Consistent marginals for the spin-½ Heisenberg chain with a field along z and a Dzyaloshinskii–Moriya term

Each site n ∈ ℤ has a spin Sₙ of length ½ (ħ = 1), and

H = Σₙ [Sₙ·Sₙ₊₁ − 0.5 Sᶻₙ + SᶻₙSˣₙ₊₁ − SˣₙSᶻₙ₊₁].

Bound the ground-state energy per site, e, by requiring a cluster's density matrix to look translation invariant.

Gaps and percentages come from the printed, rounded numbers, unless stated otherwise.

On S₁…S₄, sharing each term equally among its copies gives

K = (1/3) (S₁·S₂ + S₂·S₃ + S₃·S₄ + Sᶻ₁Sˣ₂ − Sˣ₁Sᶻ₂ + Sᶻ₂Sˣ₃ − Sˣ₂Sᶻ₃ + Sᶻ₃Sˣ₄ − Sˣ₃Sᶻ₄) − (1/8) (Sᶻ₁ + Sᶻ₂ + Sᶻ₃ + Sᶻ₄),

whose translates add up to H. The lowest of the 16 levels of K is −0.7066. So e ≥ −0.7066 (bounds are verified and rounded outwards). Averaged over translations, the true state has the same reduced density matrix (marginal) on S₁S₂S₃ and S₂S₃S₄, and minimizing ⟨K⟩ under that condition raises the bound to −0.6408. To see what matters, each row below requires one more operator to have the same mean on all its copies in the cluster. Each was picked for its gain and simplicity, from up to 13 tried at that step.

operator | copies' means in the previous optimal density matrix | e ≥ | part of the full gain so far | lost if only this row is dropped (from unrounded values)
SʸₙSʸₙ₊₁ | −0.21, −0.08, −0.21 | −0.6818 | 38% | 72%
Sˣₙ | 0.12, −0.19, 0.19, −0.12 | −0.6498 | 86% | 15%
Sᶻₙ | 0.12, −0.01, −0.01, 0.12 | −0.6419 | 98% | 12%

The multipliers of these conditions add terms that cancel between translates. Rounded, they give the certificate

K′ = 0.335 S₁·S₂ + 0.33 S₂·S₃ + 0.335 S₃·S₄ − 0.07 Sᶻ₁ − 0.18 Sᶻ₂ − 0.18 Sᶻ₃ − 0.07 Sᶻ₄ + 0.335 (Sᶻ₁Sˣ₂ − Sˣ₁Sᶻ₂) + 0.33 (Sᶻ₂Sˣ₃ − Sˣ₂Sᶻ₃) + 0.335 (Sᶻ₃Sˣ₄ − Sˣ₃Sᶻ₄) − 0.28 Sʸ₁Sʸ₂ + 0.56 Sʸ₂Sʸ₃ − 0.28 Sʸ₃Sʸ₄ + 0.125 Sˣ₁ + 0.04 Sˣ₂ − 0.04 Sˣ₃ − 0.125 Sˣ₄.

The lowest of the 16 levels of K′ is −0.64302. So e ≥ −0.6431. The last row's −0.6419 uses the multipliers before rounding, and the full −0.6408 uses all the conditions, in separate certificates.

On S₁…S₅, equal shares give −0.6330, and equal marginals on S₁…S₄ and S₂…S₅ give −0.6096.

operator | copies' means in the previous optimal density matrix | e ≥ | part of the full gain so far | lost if only this row is dropped (from unrounded values)
Sₙ·Sₙ₊₁ | −0.52, −0.31, −0.31, −0.52 | −0.6268 | 26% | 54%
Sᶻₙ | 0.13, 0.15, −0.23, 0.15, 0.13 | −0.6188 | 61% | 35%
SᶻₙSˣₙ₊₁ − SˣₙSᶻₙ₊₁ | −0.29, −0.18, −0.18, −0.29 | −0.6102 | 97% | 37%
SˣₙSˣₙ₊₁Sˣₙ₊₂ | −0.004, 0.000, 0.004 | −0.6100 | 98% | 0.5%

Rounded, the multipliers of these conditions give

K″ = 0.17 S₁·S₂ + 0.33 S₂·S₃ + 0.33 S₃·S₄ + 0.17 S₄·S₅ − 0.04 Sᶻ₁ − 0.13 Sᶻ₂ − 0.16 Sᶻ₃ − 0.13 Sᶻ₄ − 0.04 Sᶻ₅ + 0.17 (Sᶻ₁Sˣ₂ − Sˣ₁Sᶻ₂) + 0.33 (Sᶻ₂Sˣ₃ − Sˣ₂Sᶻ₃) + 0.33 (Sᶻ₃Sˣ₄ − Sˣ₃Sᶻ₄) + 0.17 (Sᶻ₄Sˣ₅ − Sˣ₄Sᶻ₅) − 0.03 Sˣ₁Sˣ₂Sˣ₃ + 0.03 Sˣ₃Sˣ₄Sˣ₅.

The lowest of the 32 levels of K″ is −0.6107. So e ≥ −0.6107. The last row's −0.6100 uses the multipliers before rounding, and the full −0.6096 uses all the conditions, in separate certificates.

Matrix-product states of bond dimension χ give e ≤ −0.554 (χ = 2), −0.576 (χ = 4), −0.579 (χ = 8) and −0.580 (χ = 32). The best product state found has −0.367, so the correlation energy is about 0.213. The table's three lower bounds impose no condition, equal means for the terms of H, and equal marginals. The gap from the third to −0.580 is given relative to the correlation energy.

cluster | states | no condition | terms of H | marginals | gap | time
S₁S₂ | 4 | −0.965 | −0.965 | −0.958 | 177% | 0.01 s
S₁S₂S₃ | 8 | −0.696 | −0.653 | −0.653 | 34% | 0.02 s
S₁…S₄ | 16 | −0.7066 | −0.651 | −0.6408 | 29% | 0.02 s
S₁…S₅ | 32 | −0.6330 | −0.6102 | −0.6096 | 14% | 0.03 s
S₁…S₆ | 64 | −0.656 | −0.610 | −0.607 | 13% | 0.2 s
S₁…S₇ | 128 | −0.630 | −0.597 | −0.597 | 8.0% | 4 s

Hence −0.597 ≤ e ≤ −0.580. The lower bound comes from the marginals on S₁…S₇, by a separate certificate that is not printed. On S₁…S₇, operators outside H add nothing to the digits of −0.597.

uncertified mean (a selection) | optimum on 4 spins | on 7 | trial state
Sₙ·Sₙ₊₁ | −0.393 | −0.357 | −0.343
Sᶻₙ | 0.009 | 0.044 | 0.047
SᶻₙSˣₙ₊₁ − SˣₙSᶻₙ₊₁ | −0.243 | −0.217 | −0.213
SʸₙSʸₙ₊₁ | −0.155 | −0.139 | −0.134

The optimum has entropy 0.17 bits on S₁…S₄ but 1.04 on S₁S₂S₃, a drop that no translation-invariant state can have. On S₁…S₇ the drop is 0.33 bits.

With coefficient g on O = SᶻₙSˣₙ₊₁ − SˣₙSᶻₙ₊₁, equal marginals within S₁…S₆ and freshly optimized trial states with χ ≤ 16 give:

g | e ≥ | e ≤ | product state | gap | ⟨O⟩ at the optimum | in the trial state
0.25 | −0.483 | −0.466 | −0.281 | 9.2% | −0.072 | −0.070
0.5 | −0.510 | −0.491 | −0.295 | 9.7% | −0.142 | −0.131
1 | −0.607 | −0.579 | −0.367 | 13% | −0.232 | −0.213
1.5 | −0.734 | −0.698 | −0.462 | 15% | −0.274 | −0.256
2 | −0.874 | −0.832 | −0.569 | 16% | −0.289 | −0.278